Two coupled potential curves

(a) A particle on the line with two internal states has H = −d²/dx² + [[V₁, C], [C, V₂]] (ħ²/2m = 1), with V₁ = x² + 4x, V₂ = 4x² and C = 2. Enclose its lowest energy E₀.
(b) As in (a), with C = 3.
(c) As in (a), with C = 5.

Bounds are rounded outwards (lower ones down, upper ones up). Gaps and percentages come from the rounded numbers as printed.

(a) Each channel obeys −d²/dx² ≥ W′ − W² with a W of its own. So with Uᵢ = Vᵢ + Wᵢ′ − Wᵢ², H ≥ E if U₁ > E and (U₁ − E)(U₂ − E) ≥ C² everywhere.

The uncoupled oscillators' W₁ = x + 2 and W₂ = 2x give the constants −3 and 2, so E₀ ≥ −1/2 − √((5/2)² + 4) = −1/2 − √41/2 > −3.702.

Take W₁ = W₂ = 3x/4 + 11/8, and E = −7/2. Then
  U₁ − E = 7x²/16 + 31x/16 + 151/64 = (7/16)(x + 31/14)² + 3/14
  U₂ − E = 55x²/16 − 33x/16 + 151/64
  (U₁ − E)(U₂ − E) − C² = 385x⁴/256 + 737x³/128 + 2635x²/512 − 151x/512 + 6417/4096 = (x + 2)²[(385/256)(x − 3/35)² + 2637/17920] + (1/256)(x + 53/4)² + 127/512
so E₀ ≥ −7/2 = −3.5.

Upper bound. Put exp(−a(x − bᵢ)²/2) in channel i, with overlap exp(−a(b₁ − b₂)²/4). For a = 1, b₁ = −9/5 and b₂ = −1, the channels' energies are 1/2 + 1/2 − 99/25 = −74/25 and 1/2 + 2 + 4 = 13/2, and their coupling is 2e^(−4/25). So E₀ ≤ 177/100 − √((473/100)² + 4e^(−8/25)) < −3.257.

So −3.500 ≤ E₀ ≤ −3.257, a gap of 26% of the height above the lower adiabatic curve's minimum (0.938). Numerically (uncertified) E₀ ≈ −3.2666. On the same scale the lower bounds −3.702 and −3.500 miss it by 46% and 25%, and the upper by 1.0%.

(b) The uncoupled oscillators' W₁ = x + 2 and W₂ = 2x give the constants −3 and 2, so E₀ ≥ −1/2 − √((5/2)² + 9) = −1/2 − √61/2 > −4.406.

Take W₁ = W₂ = 2x/3 + 7/6, and E = −23/6. Then
  U₁ − E = 5x²/9 + 22x/9 + 113/36 = (5/9)(x + 11/5)² + 9/20
  U₂ − E = 32x²/9 − 14x/9 + 113/36
  (U₁ − E)(U₂ − E) − C² = 160x⁴/81 + 634x³/81 + 983x²/108 + 226x/81 + 1105/1296 = (160/81)(x² + 317x/160 + 1/4)² + (5/21)(x + 7/4)² + 137x²/1120
so E₀ ≥ −23/6 > −3.834.

For a = 1, b₁ = −7/4 and b₂ = −1, the channels' energies are 1/2 + 1/2 − 63/16 = −47/16 and 1/2 + 2 + 4 = 13/2, and their coupling is 3e^(−9/64). So E₀ ≤ 57/32 − √((151/32)² + 9e^(−9/32)) < −3.609.

So −3.834 ≤ E₀ ≤ −3.609, a gap of 26% of the height above the lower adiabatic curve's minimum (0.858). Numerically (uncertified) E₀ ≈ −3.6179. On the same scale the lower bounds −4.406 and −3.834 miss it by 92% and 25%, and the upper by 1.0%.

(c) The uncoupled oscillators' W₁ = x + 2 and W₂ = 2x give the constants −3 and 2, so E₀ ≥ −1/2 − √((5/2)² + 25) = −1/2 − 5√5/2 > −6.091.

Take W₁ = 3x/4 + 1 and W₂ = 17x/12 + 11/12, and E = −39/8. Then
  U₁ − E = 7x²/16 + 5x/2 + 37/8 = (7/16)(x + 20/7)² + 59/56
  U₂ − E = 287x²/144 − 187x/72 + 785/144
  (U₁ − E)(U₂ − E) − C² = 2009x⁴/2304 + 1477x³/384 + 11773x²/2304 + 931x/576 + 245/1152 = (2009/2304)(x² + 633x/287 + 2/5)² + (8/387)(x + 301/160)² + 95111x²/634680
so E₀ ≥ −39/8 = −4.875.

For a = 1, b₁ = −4/3 and b₂ = −2/3, the channels' energies are 1/2 + 1/2 − 32/9 = −23/9 and 1/2 + 2 + 16/9 = 77/18, and their coupling is 5e^(−1/9). So E₀ ≤ 31/36 − √((41/12)² + 25e^(−2/9)) < −4.768.

So −4.875 ≤ E₀ ≤ −4.768, a gap of 13% of the height above the lower adiabatic curve's minimum (0.821). Numerically (uncertified) E₀ ≈ −4.7960. On the same scale the lower bounds −6.091 and −4.875 miss it by 158% and 9.6%, and the upper by 3.4%.